Delsarte–Yudin bounds for 40 particles on the sphere S³ with the flat-topped repulsion exp(−(r/0.8)⁴)

N = 40 classical particles lie on the unit sphere in ℝ⁴, and r is the chord between two. The energy E sums exp(−(r/0.8)⁴) over all 780 pairs, and E₀ is its minimum. Particles may coincide.

Bounds are rounded outwards (lower ones down, upper ones up). Gaps and the slack on the trial come from the printed bounds.

Write exp(−(r/0.8)⁴) as f(t), with t = x·y = 1 − r²/2. The zonal polynomials of S³ are P₁ = t, P₂ = (4t² − 1)/3, P₃ = 2t³ − t, P₄ = (16t⁴ − 12t² + 1)/5, P₅ = (16t⁵ − 16t³ + 3t)/3, … By the addition theorem, each structure factor S_k = 1 + (1/20) Σ_pairs P_k(t) is a sum of squares. For h = Σ c_k P_k,
E = 800 c₀ − 20 h(1) + Σ_pairs (f − h) + 20 Σ_(k≥1) c_k S_k,
so E₀ ≥ 800 c₀ − 20 h(1) if h ≤ f and c₁, c₂, … ≥ 0. Numerically f = 0.0937 + 0.288 P₁ + 0.407 P₂ + 0.344 P₃ + 0.147 P₄ − 0.0454 P₅ − 0.131 P₆ − 0.108 P₇ + … The negative P₅ term rules out h = f.

Linear programs find h, and interval arithmetic proves h ≤ f. The dual optimum (uncertified) gives a particle w partners at each contact point t, and its first negative S_k shows the least degree worth trying next.
degree | t (w) with w ≥ 0.01 | f(t) | lower bound | next S_k ≤ −0.002 (k ≤ 20) | seconds
1 | −0.026 (39) | 3×10⁻⁵ | 0.02 | S₂ = −12 | 0.04
2 | −1 (7.6), 0.211 (31.4) | <10⁻¹², 0.002 | 1.4 | S₃ = −13 | 0.04
3 | −0.523 (18.8), 0.437 (20.2) | 1×10⁻¹⁰, 0.045 | 18.3 | S₄ = −5.9 | 0.06
4 | −1 (2.2), −0.377 (18.9), 0.442 (17.2), 1 (0.75) | <10⁻¹², 9×10⁻⁹, 0.048, 1 | 31.34 | S₅ = −1.7 | 0.05
5 | −1 (2), −0.408 (18), 0.408 (18), 1 (1) | <10⁻¹², 4×10⁻⁹, 0.033, 1 | 31.78 | – | 0.06

The best of 300 descents puts the particles on 20 sites, to within r = 0.02: 20 sites holding 2. Pairs of sites lie at t = −1 (×10), −0.442 (×48), −0.415 (×24), −1/3 (×12), −0.171 (×6), 0.171 (×6), 1/3 (×12), 0.415 (×24), 0.442 (×48). Its S_k start 0, 0.00012, 0, 0.24, 0, 8.9, 0. Its verified energy gives 31.78 ≤ E₀ ≤ 33.19. Relative to the upper bound, the gap is 100% at degree 1, 96% at 2, 45% at 3, 5.6% at 4 and 4.2% at 5.

A short certificate is exactly
h = 0.06469 + 0.2109 P₁ + 0.3045 P₂ + 0.2655 P₃ + 0.1308 P₄ + 0.0236 P₅,
with h ≤ f proved on 17 subintervals. It has h(1) = 0.99999 against f(1) = 1, so E₀ ≥ 31.75. Its slack on the trial is 1.44. From unrounded values, the S_k supply 44.4% of that, including S₄ (44.3%). The table shares out the rest, assigning the trial's pairs to the nearest local minimum of f − h.
t | P₁, P₂, P₃, P₄, P₅ | f | h | pairs | share of slack
−1 | −1, 1, −1, 1, −1 | <10⁻¹² | −0.00001 | 40 | under 0.1%
−0.409 | −0.409, −0.11, 0.272, −0.112, −0.105 | 4×10⁻⁹ | −0.00001 | 360 | 10.1%
0.408 | 0.408, −0.111, −0.272, −0.111, 0.106 | 0.03263 | 0.03257 | 360 | 45.5%
1 | 1, 1, 1, 1, 1 | 1.00000 | 0.99999 | 20 | under 0.1%

The same h gives E₀ ≥ 0.032345N² − 0.499995N for every N.
N | lower | trial's sites × occupancy | upper
38 | 27.70 | 18×2 + 2×1 | 29.58
39 | 29.69 | 19×2 + 1×1 | 31.41
40 | 31.75 | 20×2 | 33.19
41 | 33.87 | 1×3 + 19×2 | 35.77
42 | 36.05 | 2×3 + 18×2 | 38.32

Must particles come close? If all pairs have r ≥ r₀, h ≤ f is only needed there, and degree 20 gives E ≥ 31.87 for r₀ = 0.05, E ≥ 32.15 for r₀ = 0.1 and E ≥ 33.65 for r₀ = 0.2. The last exceeds the upper bound, so every ground state has a pair with r < 0.2.